An exciton moving across a magnetic field

An electron and a hole with mass ratio m_h/m_e = 1.5 have pseudomomentum K = 0.4 across a field B = 0.2, which puts their guiding centres K/B = 2 apart. In units with reduced mass and Coulomb coupling 1, their relative motion has H = ½(p + A)² + 0.0048(x − 2)² + 0.0048y² − 1/r, with A = (−0.02y, 0.02x, 0). Enclose E, the lowest level with even parity under z → −z, in the 3D continuum.

Bounds, including intermediate ones, are rounded outwards (lower ones down, upper ones up), and each ε up to which W ≥ 0 is proved is rounded down. Gaps and percentages come from the printed numbers.

Expanded, H = H₀ − 1/r with H₀ = ½p² + 0.005ρ² − 0.0192x + 0.02L_z + 0.0192, where ρ² = x² + y². Its normal modes have Ω⁴ − 0.0208Ω² + 9.216e-5 = 0, or Ω = 0.08 and 0.12, and motion along z is free. So its spectrum in the sector starts at E₀ = 0.1.

By the diamagnetic inequality, 0.495(p + A)² − 1/r ≥ −0.5/0.99. The rest of H is at least 0.0097, so E ≥ −0.4954. Giving 0.455p² to the attraction puts its level n = 1 at −0.5/0.91. Then H₀ − 0.455p² has Ω⁴ − 0.0026Ω² + 2.500e-7 = 0, or Ω = 0.01 and 0.05; and a classical minimum of −0.01398, so it's at least 0.0160. Together, E ≥ −0.5335. From above, the trial function e^(−λr) with nℓ, m = 1s, 0 has ⟨H⟩ = 0.5λ² − λ + 0.0192 + 0.01/λ², and λ = 1 gives E ≤ −0.4708.

To prove E ≥ ε, show that H − ε has no negative eigenvalue. For a share t of the kinetic energy, write H − ε = [t(p² + λ²)/2 − 1/r] + W. The bracket is diagonal in the Sturmians, which are Coulomb functions with the common exponent λ and ⟨1/r⟩ = 1. Its entries are tλn − 1, with n = radial nodes + ℓ + 1, so only the first few are negative. If W ≥ 0, then W ≥ WP(PWP)⁻¹PW for any projector P (Aronszajn), and with P on a few Sturmians that leaves a finite matrix. For one function φ, with w = ⟨s, Wφ⟩ on each Sturmian s, the determinant changes sign, so that one negative eigenvalue is lifted, if ⟨φ, Wφ⟩ + Σw²/(tλn − 1) < 0. Sturmians left out of a table have w = 0.

Take t = 0.93, λ = 1 and ε = −0.4724. Then H₀ − 0.465p² has Ω⁴ − 0.0022Ω² + 9.000e-8 = 0, or Ω = 0.00645751 and 0.0464575; and a classical minimum of −0.023808, so it's at least 0.0026495. That is at least ε + tλ²/2 = −0.0074, so W ≥ 0. For the single Sturmian φ with nℓ, m = 1s, 0, which L_z annihilates,
  Wφ = [0.07/r − 0.0084 + 0.005ρ² − 0.0192x]φ.
The table has each operator's element between s and φ at λ = 1. By scaling, w is their sum with the weights −0.0084, 0.005 and −0.0192, plus 0.07 for s = φ.
s (nℓ, m) | overlap | ρ² | x | w | tλn − 1 | w²/(tλn − 1)
1s, 0 | 1 | 2 | 0 | 0.07160 | −0.07 | −0.07324
2s, 0 | −√2/2 | −3√2 | 0 | −0.01527 | 0.86 | 2.7e-4
2p, 1 | 0 | 0 | −1 | 0.01920 | 0.86 | 4.3e-4
2p, −1 | 0 | 0 | 1 | −0.01920 | 0.86 | 4.3e-4
3s, 0 | 0 | 2√3 | 0 | 0.01732 | 1.79 | 1.7e-4
3p, 1 | 0 | 0 | 1/2 | −0.009600 | 1.79 | 5.1e-5
3p, −1 | 0 | 0 | −1/2 | 0.009600 | 1.79 | 5.1e-5
3d, 0 | 0 | −√6 | 0 | −0.01225 | 1.79 | 8.4e-5
4s, 0 | 0 | −1 | 0 | −0.005000 | 2.72 | 9.2e-6
4d, 0 | 0 | 1 | 0 | 0.005000 | 2.72 | 9.2e-6
The last column and ⟨φ, Wφ⟩ = 0.07160 add up to −1.4e-4 < 0. That lifts the bracket's only negative entry, so E ≥ −0.4724.

Now P takes all Sturmians with n ≤ N. The upper bound is Rayleigh–Ritz's in the same shells, with its own λ, and both are checked in interval arithmetic.
N | functions | λ | t | lower | upper | gap/binding | seconds, given λ
1 | 1 | 1 | 0.93 | −0.47227 | −0.4708 | 0.0026 | 0.01
2 | 4 | 0.9 | 0.95 | −0.471911 | −0.471816 | 1.7e-4 | 0.01
3 | 10 | 1 | 0.93 | −0.4718890 | −0.4718771 | 2.1e-5 | 0.02
5 | 35 | 1 | 0.93 | −0.471886823 | −0.471886738 | 1.5e-7 | 0.02
The binding energy obeys 0.571886738 ≤ E₀ − E ≤ 0.571886823, and relative gaps use its lower end. The earlier lower bounds fall short of the best upper one by 4.1% (diamagnetic inequality), 11% (shared kinetic energy) and 0.090% (one-function projection).

Perturbation theory from −1/2 adds 0.0292 at first order, and −3.583e-4 (ℓ = 0), −8.294e-4 (ℓ = 1) and −8.333e-5 (ℓ = 2) at second order. Its total, −0.472071, is below the best lower bound by 0.032% of the binding energy.

At N = 3 and λ = 1, a small t leaves more Sturmians with tλn < 1, and a large t makes W ≥ 0 fail sooner:
t | 1/(tλ) | W ≥ 0 is proved up to ε = | lower
0.09 | 11.1 | 0.0503 | none found
0.2 | 5.00 | −0.0108 | none found
0.5 | 2.00 | −0.1802 | −0.471910
0.93 | 1.08 | −0.4624 | −0.4718890
0.94 | 1.06 | −0.48161 | −0.48161

The best Ritz function's moments (uncertified), with the first trial's in brackets, are ⟨1/r⟩ ≈ 1.02 (1.00), ⟨x²⟩ ≈ 0.945 (1.00), ⟨y²⟩ ≈ 0.932 (1.00), ⟨z²⟩ ≈ 0.972 (1.00), ⟨x⟩ ≈ 0.0738 (0) and ⟨L_z⟩ ≈ −1.35e-4 (0). The weights of ℓ = 0, 1 and 2 are 0.9984, 0.0015 and 8.9e-5.

Other levels, bounded the same way:
sector | level | lower | upper | level − E ≥ | ≤
odd in z | 1 | −0.07367 | −0.07366 | 0.39821 | 0.39823

Varying K/B, which leaves E₀ the same:
K/B | binding at least | at most
0.2 | 0.59019 | 0.59020
1.2 | 0.58371 | 0.58373
2 | 0.57188 | 0.57189
2.6 | 0.55911 | 0.55914